Three-index conditions on a few orbitals: the p-benzoquinone radical anion (C₆H₄O₂⁻), (9e, 8o)

The model geometry is planar D2h, with these bond lengths in Å: C1–O1, C4–O2 1.26; C1–C2, C1–C6, C3–C4, C4–C5 1.44; C2–C3, C5–C6 1.36; C2–H1, C3–H2, C5–H3, C6–H4 1.09. Angles: C6–C1–C2 115°, H1–C2–C1 117°. H is the Coulomb Hamiltonian of 9 electrons in the 8 natural orbitals of a ²B₂g CASSCF/6-31G solution, with 24 inner orbitals (8 ag, 4 b₃g, 7 b₁u, 5 b₂u) kept full. This finite model is defined by its integrals in double precision, and its lower bounds say nothing about the continuum.

Orbitals (D2h labels; main atomic weights):
1 (b₃u): π(C–O, C–C); C2/C3/C5/C6 2p 54%, C1/C4 2p 34%
2 (b₂g): π(C–O); C1/C4 2p 47%, O 2p 43%
3 (b₁g): π(C2–C3, C5–C6); C2/C3/C5/C6 2p 100%
4 (b₃u): nonbonding π; O 2p 62%, C2/C3/C5/C6 2p 31%
5 (b₂g): mixed π; O 2p 49%, C2/C3/C5/C6 2p 33%
6 (b₃u): π*(C–O, C–C); C1/C4 2p 57%, O 2p 25%
7 (au): π*(C2–C3, C5–C6); C2/C3/C5/C6 2p 100%
8 (b₂g): π*(C–O, C–C); C2/C3/C5/C6 2p 53%, C1/C4 2p 34%

The determinant Φ with occupations |22221000⟩ and unpaired spins up lies at −379.0904 hartree. E is H's lowest doublet eigenvalue, in millihartree (mEh) from there, and −E will be called the correlation energy. On which orbitals must T1 and T2′ be imposed to mend the DQG lower bound?

Energy bounds are rounded outwards (lower ones down, upper ones up). The gaps and percentages that follow come from the printed numbers.

⟨H⟩ is linear in the one- and two-electron density matrices (the moments), so its minimum under conditions that every state obeys is a lower bound, here certified in interval arithmetic. The minimizing moments are called the optimum. With annihilators a, occupations n = a†a and their total N, ⟨B†B⟩ ≥ 0 for any linear combination B of monomials aa (D), a†a† (Q) or a†a (G). For aaa (T1) or a†aa (T2), the three-electron terms cancel in ⟨B†B + BB†⟩ ≥ 0. T2′ is ⟨B†B + CC†⟩ ≥ 0, where C is of type a†aa and B adds single annihilators to it. With S_z = S = 1/2, the sum rules are ⟨X(N↑ − 5)⟩ = ⟨X(N↓ − 4)⟩ = ⟨XS₊⟩ = 0 for X = 1 or a†a.

Full CI (602 ²B₂g functions) gives a state Ψ with the leading weights |22221000⟩ 0.879, |22211100⟩ 0.024, |22021020⟩ 0.014, |21212100⟩ 0.0068, |22201200⟩ 0.0065, |22112010⟩ 0.0059 and occupations 1.971, 1.966, 1.931, 1.921, 1.018, 0.079, 0.076, 0.037. Ψ proves E ≤ −100.273 and is numerically exact, so a lower bound's gap to that is its own slack. DQG gives E ≥ −118.65 in 1.5 s, a gap of 18.377 mEh, or 18% of the correlation energy.

Restricted to k orbitals, T1 and T2′ are matrices with one row for each operator, or C(2k,3) + 2k C(2k,2) + 2k rows. The DQG optimum, with (uncertified) occupations 1.963, 1.957, 1.905, 1.902, 1.025, 0.087, 0.116, 0.045, violates them by over 10⁻⁵ on 1 of the 28 pairs, 17 of the 56 triples and 64 of the 70 quadruples of orbitals. An eigenvalue is the least value of a condition's mean square over B with coefficients of norm 1. Each line below adds the conditions on one of the most violated sets to DQG, or on all sets of a size at once, as separate matrices.
orbitals | rows | lowest eigenvalue | E ≥ | DQG gap closed
{7,8} | 32 | −0.00035 | −118.65 | 0%
{1,3,8} | 116 | −0.0054 | −118.60 | 0.3%
{4,6,7} | 116 | −0.0051 | −118.61 | 0.2%
{3,7,8} | 116 | −0.0049 | −118.58 | 0.4%
{4,5,6,7} | 288 | −0.013 | −118.43 | 1.2%
{1,4,6,7} | 288 | −0.010 | −118.46 | 1.0%
{3,6,7,8} | 288 | −0.0074 | −118.54 | 0.6%
{4,5,6,8} | 288 | −0.0068 | −118.31 | 1.9%
all pairs | 896 | – | −118.65 | 0%
all triples | 6496 | – | −118.47 | 1.0%

Now grow the best of those quadruples, 4 [nonbonding π], 5 [mixed π] and 6, 8 [π*(C–O, C–C)], by adding each time the orbital that exposes the lowest eigenvalue. The DQG optimum violates T1 on the set. Take B₁ = a₆↓a₆↑a₅↓ and B₂ = a₆↓a₅↑a₄↓ (braces are anticommutators).
rounded mean of | Ψ | DQG
{B₁†, B₁} = n₅↓n₆↑n₆↓ + (1−n₅↓)(1−n₆↑)(1−n₆↓) = 1 − n₅↓ − n₆↑ − n₆↓ + n₅↓n₆↑ + n₅↓n₆↓ + n₆↑n₆↓ | 0.9155 | 0.9114
{B₂†, B₂} = n₄↓n₅↑n₆↓ + (1−n₄↓)(1−n₅↑)(1−n₆↓) | 0.0261 | 0.0227
{B₁†, B₂} = [n₆↓ + (1−n₆↓)]a†₅↓a†₆↑a₅↑a₄↓ = a†₅↓a†₆↑a₅↑a₄↓ | −0.1243 | −0.1480
In the last column the cross term's size exceeds the Cauchy–Schwarz limit √(0.9114×0.0227) = 0.1438. For B = B₁ + 6B₂, ⟨B†B + BB†⟩ = 0.9114 + 36×0.0227 − 12×0.1480 = −0.0474, against 0.3635 in Ψ.
The DQG optimum violates T2′ on the set. Take B₁ = a†₄↑a₆↓a₅↓, B₂ = a†₆↑a₆↓a₅↓ and B₃ = a†₈↑a₈↓a₅↓.
rounded mean of | Ψ | DQG
{B₁†, B₁} = (1−n₄↑)n₅↓n₆↓ + n₄↑(1−n₅↓)(1−n₆↓) = n₄↑ − n₄↑n₅↓ − n₄↑n₆↓ + n₅↓n₆↓ | 0.9170 | 0.9057
{B₂†, B₂} = n₅↓(1−n₆↑)n₆↓ + (1−n₅↓)n₆↑(1−n₆↓) | 0.0134 | 0.0100
{B₃†, B₃} = n₅↓(1−n₈↑)n₈↓ + (1−n₅↓)n₈↑(1−n₈↓) | 0.0110 | 0.0044
{B₁†, B₂} = −[n₅↓n₆↓ − (1−n₅↓)(1−n₆↓)]a†₆↑a₄↑ = (1 − n₅↓ − n₆↓)a†₆↑a₄↑ | 0.0637 | 0.0795
{B₁†, B₃} = [n₅↓ + (1−n₅↓)]a†₆↓a†₈↑a₈↓a₄↑ = a†₆↓a†₈↑a₈↓a₄↑ | −0.0006 | 0.0009
{B₂†, B₃} = [n₅↓ + (1−n₅↓)]a†₆↓a†₈↑a₈↓a₆↑ = a†₆↓a†₈↑a₈↓a₆↑ | −0.0040 | −0.0048
For B = B₁ − 9B₂ − 8B₃, the last column gives ⟨B†B + BB†⟩ = 0.9057 + 81×0.0100 + 64×0.0044 − 18×0.0795 − 16×0.0009 − 144×0.0048 = −0.1393, against 0.9934 in Ψ. With 288 rows on {4,5,6,8} (0.6 s), E ≥ −118.31: 1.9% of the DQG gap is closed.

Adding orbital 1, 2, 3 or 7 would expose an eigenvalue of −0.0059, −0.0094, −0.0053 or −0.013, so 7 [π*(C2–C3, C5–C6)] is next. The previous optimum violates T1 on the enlarged set. Take B₁ = a₈↑a₇↓a₅↑, B₂ = a₇↑a₄↓a₄↑, B₃ = a₇↑a₆↓a₄↑ and B₄ = a₇↓a₆↑a₄↑, with {B₁†, B₂} = {B₁†, B₃} = 0.
rounded mean of | Ψ | optimum
{B₁†, B₁} = n₅↑n₇↓n₈↑ + (1−n₅↑)(1−n₇↓)(1−n₈↑) = 1 − n₅↑ − n₇↓ − n₈↑ + n₅↑n₇↓ + n₅↑n₈↑ + n₇↓n₈↑ | 0.0283 | 0.0439
{B₂†, B₂} = n₄↑n₄↓n₇↑ + (1−n₄↑)(1−n₄↓)(1−n₇↑) | 0.0409 | 0.0411
{B₃†, B₃} = n₄↑n₆↓n₇↑ + (1−n₄↑)(1−n₆↓)(1−n₇↑) | 0.0173 | 0.0188
{B₄†, B₄} = n₄↑n₆↑n₇↓ + (1−n₄↑)(1−n₆↑)(1−n₇↓) | 0.0085 | 0.0041
{B₁†, B₄} = −[n₇↓ + (1−n₇↓)]a†₅↑a†₈↑a₆↑a₄↑ = −a†₅↑a†₈↑a₆↑a₄↑ | −0.0066 | −0.0099
{B₂†, B₃} = [n₄↑n₇↑ − (1−n₄↑)(1−n₇↑)]a†₄↓a₆↓ = −(1 − n₄↑ − n₇↑)a†₄↓a₆↓ | 0.0034 | 0.0102
{B₂†, B₄} = [n₄↑ + (1−n₄↑)]a†₄↓a†₇↑a₇↓a₆↑ = a†₄↓a†₇↑a₇↓a₆↑ | 0.0012 | −0.0099
{B₃†, B₄} = [n₄↑ + (1−n₄↑)]a†₆↓a†₇↑a₇↓a₆↑ = a†₆↓a†₇↑a₇↓a₆↑ | 0.0004 | 0.0038
For B = B₁ + B₂ − B₃ + 3B₄, the last column gives ⟨B†B + BB†⟩ = 0.0439 + 0.0411 + 0.0188 + 9×0.0041 − 6×0.0099 − 2×0.0102 − 6×0.0099 − 6×0.0038 = −0.0213, against 0.1214 in Ψ.
The previous optimum violates T2′ on the enlarged set. Take B₁ = a†₇↑a₈↓a₅↓ and B₂ = a†₈↑a₈↓a₇↓.
rounded mean of | Ψ | optimum
{B₁†, B₁} = n₅↓(1−n₇↑)n₈↓ + (1−n₅↓)n₇↑(1−n₈↓) = n₇↑ − n₅↓n₇↑ + n₅↓n₈↓ − n₇↑n₈↓ | 0.0281 | 0.0312
{B₂†, B₂} = n₇↓(1−n₈↑)n₈↓ + (1−n₇↓)n₈↑(1−n₈↓) | 0.0141 | −0.0007
{B₁†, B₂} = [n₈↓ + (1−n₈↓)]a†₅↓a†₈↑a₇↓a₇↑ = a†₅↓a†₈↑a₇↓a₇↑ | −0.0067 | −0.0088
The last column's −0.0007 for B₂ is already impossible, and the cross term makes it worse. For B = B₁ + 3B₂, ⟨B†B + BB†⟩ = 0.0312 − 9×0.0007 − 6×0.0088 = −0.0279, against 0.1148 in Ψ. With 580 rows on {4,5,6,7,8} (1.1 s), E ≥ −117.70: 5.2% of the DQG gap is closed.

Adding orbital 1, 2 or 3 would expose an eigenvalue of −0.0078, −0.012 or −0.017, so 3 [π(C2–C3, C5–C6)] is next. The previous optimum violates T1 on the enlarged set. Take B₁ = a₇↓a₇↑a₄↓, B₂ = a₈↓a₇↓a₃↑ and B₃ = a₇↓a₅↓a₃↑.
rounded mean of | Ψ | optimum
{B₁†, B₁} = n₄↓n₇↑n₇↓ + (1−n₄↓)(1−n₇↑)(1−n₇↓) = 1 − n₄↓ − n₇↑ − n₇↓ + n₄↓n₇↑ + n₄↓n₇↓ + n₇↑n₇↓ | 0.0551 | 0.0477
{B₂†, B₂} = n₃↑n₇↓n₈↓ + (1−n₃↑)(1−n₇↓)(1−n₈↓) | 0.0131 | 0.0109
{B₃†, B₃} = n₃↑n₅↓n₇↓ + (1−n₃↑)(1−n₅↓)(1−n₇↓) | 0.0092 | 0.0035
{B₁†, B₂} = −[n₇↓ + (1−n₇↓)]a†₄↓a†₇↑a₈↓a₃↑ = −a†₄↓a†₇↑a₈↓a₃↑ | 0.0012 | 0.0026
{B₁†, B₃} = [n₇↓ + (1−n₇↓)]a†₄↓a†₇↑a₅↓a₃↑ = a†₄↓a†₇↑a₅↓a₃↑ | −0.0077 | −0.0116
{B₂†, B₃} = −[n₃↑n₇↓ − (1−n₃↑)(1−n₇↓)]a†₈↓a₅↓ = (1 − n₃↑ − n₇↓)a†₈↓a₅↓ | 0.0060 | 0.0055
For B = B₁ − B₂ + 3B₃, the last column gives ⟨B†B + BB†⟩ = 0.0477 + 0.0109 + 9×0.0035 − 2×0.0026 − 6×0.0116 − 6×0.0055 = −0.0177, against 0.0664 in Ψ.
The previous optimum violates T2′ on the enlarged set. Take B₁ = a†₃↑a₆↑a₅↓, B₂ = a†₃↑a₅↑a₄↓ and B₃ = a†₇↓a₆↓a₄↓, with {B₁†, B₃} = 0.
rounded mean of | Ψ | optimum
{B₁†, B₁} = (1−n₃↑)n₅↓n₆↑ + n₃↑(1−n₅↓)(1−n₆↑) = n₃↑ − n₃↑n₅↓ − n₃↑n₆↑ + n₅↓n₆↑ | 0.9064 | 0.9134
{B₂†, B₂} = (1−n₃↑)n₄↓n₅↑ + n₃↑(1−n₄↓)(1−n₅↑) | 0.0438 | 0.0319
{B₃†, B₃} = n₄↓n₆↓(1−n₇↓) + (1−n₄↓)(1−n₆↓)n₇↓ | 0.0168 | 0.0139
{B₁†, B₂} = [(1−n₃↑) + n₃↑]a†₅↓a†₆↑a₅↑a₄↓ = a†₅↓a†₆↑a₅↑a₄↓ | −0.1243 | −0.1395
{B₂†, B₃} = [n₄↓ + (1−n₄↓)]a†₅↑a†₇↓a₆↓a₃↑ = a†₅↑a†₇↓a₆↓a₃↑ | 0.0069 | 0.0160
For B = B₁ + 5B₂ − 5B₃, the last column gives ⟨B†B + BB†⟩ = 0.9134 + 25×0.0319 + 25×0.0139 − 10×0.1395 − 50×0.0160 = −0.1366, against 0.8334 in Ψ. With 1,024 rows on {3,4,5,6,7,8} (1.6 s), E ≥ −115.57: 17% of the DQG gap is closed.

Adding orbital 1 or 2 would expose an eigenvalue of −0.012 or −0.015, so 2 [π(C–O)] is next. With 1,652 rows on {2,3,4,5,6,7,8} (3.4 s), E ≥ −111.33: 40% of the DQG gap is closed.

Orbital 1 [π(C–O, C–C)] comes last. With 2,496 rows on {1,2,3,4,5,6,7,8} (8.9 s), E ≥ −100.847: 97% of the DQG gap is closed, and 0.574 mEh (0.57% of the correlation energy) is left.

Leaving one orbital out loses part of the full gain, from DQG to T1 and T2′ on all orbitals:
orbital | occupation in Ψ | E ≥ | share of the full gain lost
1 [π(C–O, C–C)] | 1.971 | −111.33 | 59%
2 [π(C–O)] | 1.966 | −111.71 | 61%
3 [π(C2–C3, C5–C6)] | 1.931 | −108.61 | 44%
4 [nonbonding π] | 1.921 | −113.14 | 69%
5 [mixed π] | 1.018 | −113.37 | 70%
6 [π*(C–O, C–C)] | 0.079 | −113.06 | 69%
7 [π*(C2–C3, C5–C6)] | 0.076 | −109.21 | 47%
8 [π*(C–O, C–C)] | 0.037 | −112.70 | 67%